Frustration among eleven commuting Pauli strings on five qubits

Each site has a spin ½ with Pauli matrices X, Y, Z, and a string is a product of these. Using the relations among its commuting terms, find the lowest eigenvalue E₀ of
  (a) H = 2X₁Z₂ − X₄Y₅ + X₁Z₃Y₅ + 2Z₂Z₃Y₅ + 2X₃Y₄X₅ + 2X₃Z₄Z₅ + Y₁Y₂Y₃X₄ − 2X₁Z₂X₄Y₅ − Z₁Y₂Z₄Z₅ − X₁Y₃Y₄Z₅ − Z₂Y₃Z₄X₅
  (b) H = −Z₁Z₂ − X₄Y₅ − Y₁Y₂Z₃ − X₁X₂Z₃ + Z₁Y₃X₄ + 2Z₂Y₃X₄ − 2Z₂Y₃Y₅ + Z₃Z₄Z₅ + X₁Y₂X₃Y₅ + 2X₁X₂Y₄X₅ − 2Z₂X₃Z₄X₅
  (c) H = −3X₁X₂ + 2Z₄Y₅ − Z₁Z₂Z₃ + X₁Y₃Z₄ − 2X₁Y₃Y₅ − 2X₂Y₃Z₄ − 2Z₃X₄X₅ + 3Z₃Y₄Z₅ − 2X₁X₂Z₄Y₅ − 3X₁X₃Y₄X₅ − 3X₁X₃X₄Z₅
  (d) H = 5Z₁X₂ − 3Z₄X₅ − 5X₁Z₂X₃ − 3Z₁Z₃Z₄ + 5X₂Z₃Z₄ + 5X₃X₄Z₅ − 2X₃Y₄Y₅ + 5Y₁Z₂Y₃X₅ + 5Z₁X₂Z₄X₅ − 3X₁Z₂Y₄Y₅ + 3Z₁Y₃Y₄Z₅

(a) Give each string the sign that H favours: g₁ = −X₁Z₂, g₂ = X₄Y₅, g₃ = −X₁Z₃Y₅, g₄ = −Z₂Z₃Y₅, g₅ = −X₃Y₄X₅, g₆ = −X₃Z₄Z₅, g₇ = −Y₁Y₂Y₃X₄, g₈ = X₁Z₂X₄Y₅, g₉ = Z₁Y₂Z₄Z₅, g₁₀ = X₁Y₃Y₄Z₅, g₁₁ = Z₂Y₃Z₄X₅. With the projectors uₖ = (1 − gₖ)/2,
  H = −16 + 4u₁ + 2u₂ + 2u₃ + 4u₄ + 4u₅ + 4u₆ + 2u₇ + 4u₈ + 2u₉ + 2u₁₀ + 2u₁₁.

Where a product is −1, at least one factor is −1. Among the frustrated products are
  g₁g₂g₈ = (−X₁Z₂X₄Y₅)(X₁Z₂X₄Y₅) = −1, so u₁ + u₂ + u₈ ≥ 1
  g₁g₃g₄ = (Z₂Z₃Y₅)(−Z₂Z₃Y₅) = −1, so u₁ + u₃ + u₄ ≥ 1
  g₄g₆g₁₁ = (−Z₂Y₃Z₄X₅)(Z₂Y₃Z₄X₅) = −1, so u₄ + u₆ + u₁₁ ≥ 1
  g₇g₉g₁₀ = (−X₁Y₃Y₄Z₅)(X₁Y₃Y₄Z₅) = −1, so u₇ + u₉ + u₁₀ ≥ 1
With weights 2, 2, 2 and 2 they add up to 4u₁ + 2u₂ + 2u₃ + 4u₄ + 2u₆ + 2u₇ + 2u₈ + 2u₉ + 2u₁₀ + 2u₁₁ ≥ 8. No coefficient exceeds H's, so E₀ ≥ −16 + 8 = −8.

The strings g₁, g₂, g₃, g₅ and g₇ are independent, so some state has g₁ = −1, g₂ = g₃ = g₅ = g₇ = 1. In it
  g₄ = −g₁g₃ = 1
  g₆ = g₂g₅ = 1
  g₈ = −g₁g₂ = 1
  g₉ = −g₃g₅g₇ = −1
  g₁₀ = g₃g₅ = 1
  g₁₁ = g₁g₂g₃g₅ = −1
It pays for g₁, g₉ and g₁₁, and has energy −16 + 4 + 2 + 2 = −8. The bounds meet, so E₀ = −8.

(b) Let g₁ = Z₁Z₂, g₂ = X₄Y₅, g₃ = Y₁Y₂Z₃, g₄ = X₁X₂Z₃, g₅ = −Z₁Y₃X₄, g₆ = −Z₂Y₃X₄, g₇ = Z₂Y₃Y₅, g₈ = −Z₃Z₄Z₅, g₉ = −X₁Y₂X₃Y₅, g₁₀ = −X₁X₂Y₄X₅, g₁₁ = Z₂X₃Z₄X₅. Then
  H = −15 + 2u₁ + 2u₂ + 2u₃ + 2u₄ + 2u₅ + 4u₆ + 4u₇ + 2u₈ + 2u₉ + 4u₁₀ + 4u₁₁.

Among the frustrated products are
  g₁g₃g₄ = (−X₁X₂Z₃)(X₁X₂Z₃) = −1, so u₁ + u₃ + u₄ ≥ 1
  g₂g₆g₇ = (−Z₂Y₃Y₅)(Z₂Y₃Y₅) = −1, so u₂ + u₆ + u₇ ≥ 1
  g₆g₈g₉g₁₀ = (Z₂X₃Y₄Z₅)(−X₁Y₂X₃Y₅)(−X₁X₂Y₄X₅) = (X₁X₂Y₄X₅)(−X₁X₂Y₄X₅) = −1, so u₆ + u₈ + u₉ + u₁₀ ≥ 1
With weights 2, 2 and 2 they add up to 2u₁ + 2u₂ + 2u₃ + 2u₄ + 4u₆ + 2u₇ + 2u₈ + 2u₉ + 2u₁₀ ≥ 6, so E₀ ≥ −15 + 6 = −9.

The strings g₁, g₂, g₃, g₅ and g₈ are independent, so some state has g₁ = g₃ = g₅ = g₈ = 1, g₂ = −1. In it
  g₄ = −g₁g₃ = −1
  g₆ = g₁g₅ = 1
  g₇ = −g₁g₂g₅ = 1
  g₉ = g₂g₃g₅ = −1
  g₁₀ = −g₁g₂g₃g₈ = 1
  g₁₁ = −g₁g₂g₅g₈ = 1
It pays for g₂, g₄ and g₉, and has energy −15 + 2 + 2 + 2 = −9. The bounds meet, so E₀ = −9.

(c) Let g₁ = X₁X₂, g₂ = −Z₄Y₅, g₃ = Z₁Z₂Z₃, g₄ = −X₁Y₃Z₄, g₅ = X₁Y₃Y₅, g₆ = X₂Y₃Z₄, g₇ = Z₃X₄X₅, g₈ = −Z₃Y₄Z₅, g₉ = X₁X₂Z₄Y₅, g₁₀ = X₁X₃Y₄X₅, g₁₁ = X₁X₃X₄Z₅. Then
  H = −24 + 6u₁ + 4u₂ + 2u₃ + 2u₄ + 4u₅ + 4u₆ + 4u₇ + 6u₈ + 4u₉ + 6u₁₀ + 6u₁₁.

Among the frustrated products are
  g₁g₂g₉ = (−X₁X₂Z₄Y₅)(X₁X₂Z₄Y₅) = −1, so u₁ + u₂ + u₉ ≥ 1
  g₁g₄g₆ = (−X₂Y₃Z₄)(X₂Y₃Z₄) = −1, so u₁ + u₄ + u₆ ≥ 1
With weights 4 and 2 they add up to 6u₁ + 4u₂ + 2u₄ + 2u₆ + 4u₉ ≥ 6, so E₀ ≥ −24 + 6 = −18.

The strings g₁, g₂, g₃, g₄ and g₇ are independent, so some state has g₁ = −1, g₂ = g₃ = g₄ = g₇ = 1. In it
  g₅ = g₂g₄ = 1
  g₆ = −g₁g₄ = 1
  g₈ = g₂g₇ = 1
  g₉ = −g₁g₂ = 1
  g₁₀ = g₄g₇ = 1
  g₁₁ = g₂g₄g₇ = 1
It pays for g₁, and has energy −24 + 6 = −18. The bounds meet, so E₀ = −18.

(d) Let g₁ = −Z₁X₂, g₂ = Z₄X₅, g₃ = X₁Z₂X₃, g₄ = Z₁Z₃Z₄, g₅ = −X₂Z₃Z₄, g₆ = −X₃X₄Z₅, g₇ = X₃Y₄Y₅, g₈ = −Y₁Z₂Y₃X₅, g₉ = −Z₁X₂Z₄X₅, g₁₀ = X₁Z₂Y₄Y₅, g₁₁ = −Z₁Y₃Y₄Z₅. Then
  H = −44 + 10u₁ + 6u₂ + 10u₃ + 6u₄ + 10u₅ + 10u₆ + 4u₇ + 10u₈ + 10u₉ + 6u₁₀ + 6u₁₁.

Among the frustrated products are
  g₂g₆g₇ = (−X₃Y₄Y₅)(X₃Y₄Y₅) = −1, so u₂ + u₆ + u₇ ≥ 1
  g₄g₆g₁₁ = (Z₁Y₃Y₄Z₅)(−Z₁Y₃Y₄Z₅) = −1, so u₄ + u₆ + u₁₁ ≥ 1
With weights 4 and 6 they add up to 4u₂ + 6u₄ + 10u₆ + 4u₇ + 6u₁₁ ≥ 10, so E₀ ≥ −44 + 10 = −34.

The strings g₁, g₂, g₃, g₄ and g₆ are independent, so some state has g₁ = g₂ = g₃ = g₄ = 1, g₆ = −1. In it
  g₅ = g₁g₄ = 1
  g₇ = −g₂g₆ = 1
  g₈ = g₂g₃g₄ = 1
  g₉ = g₁g₂ = 1
  g₁₀ = −g₂g₃g₆ = 1
  g₁₁ = −g₄g₆ = 1
It pays for g₆, and has energy −44 + 10 = −34. The bounds meet, so E₀ = −34.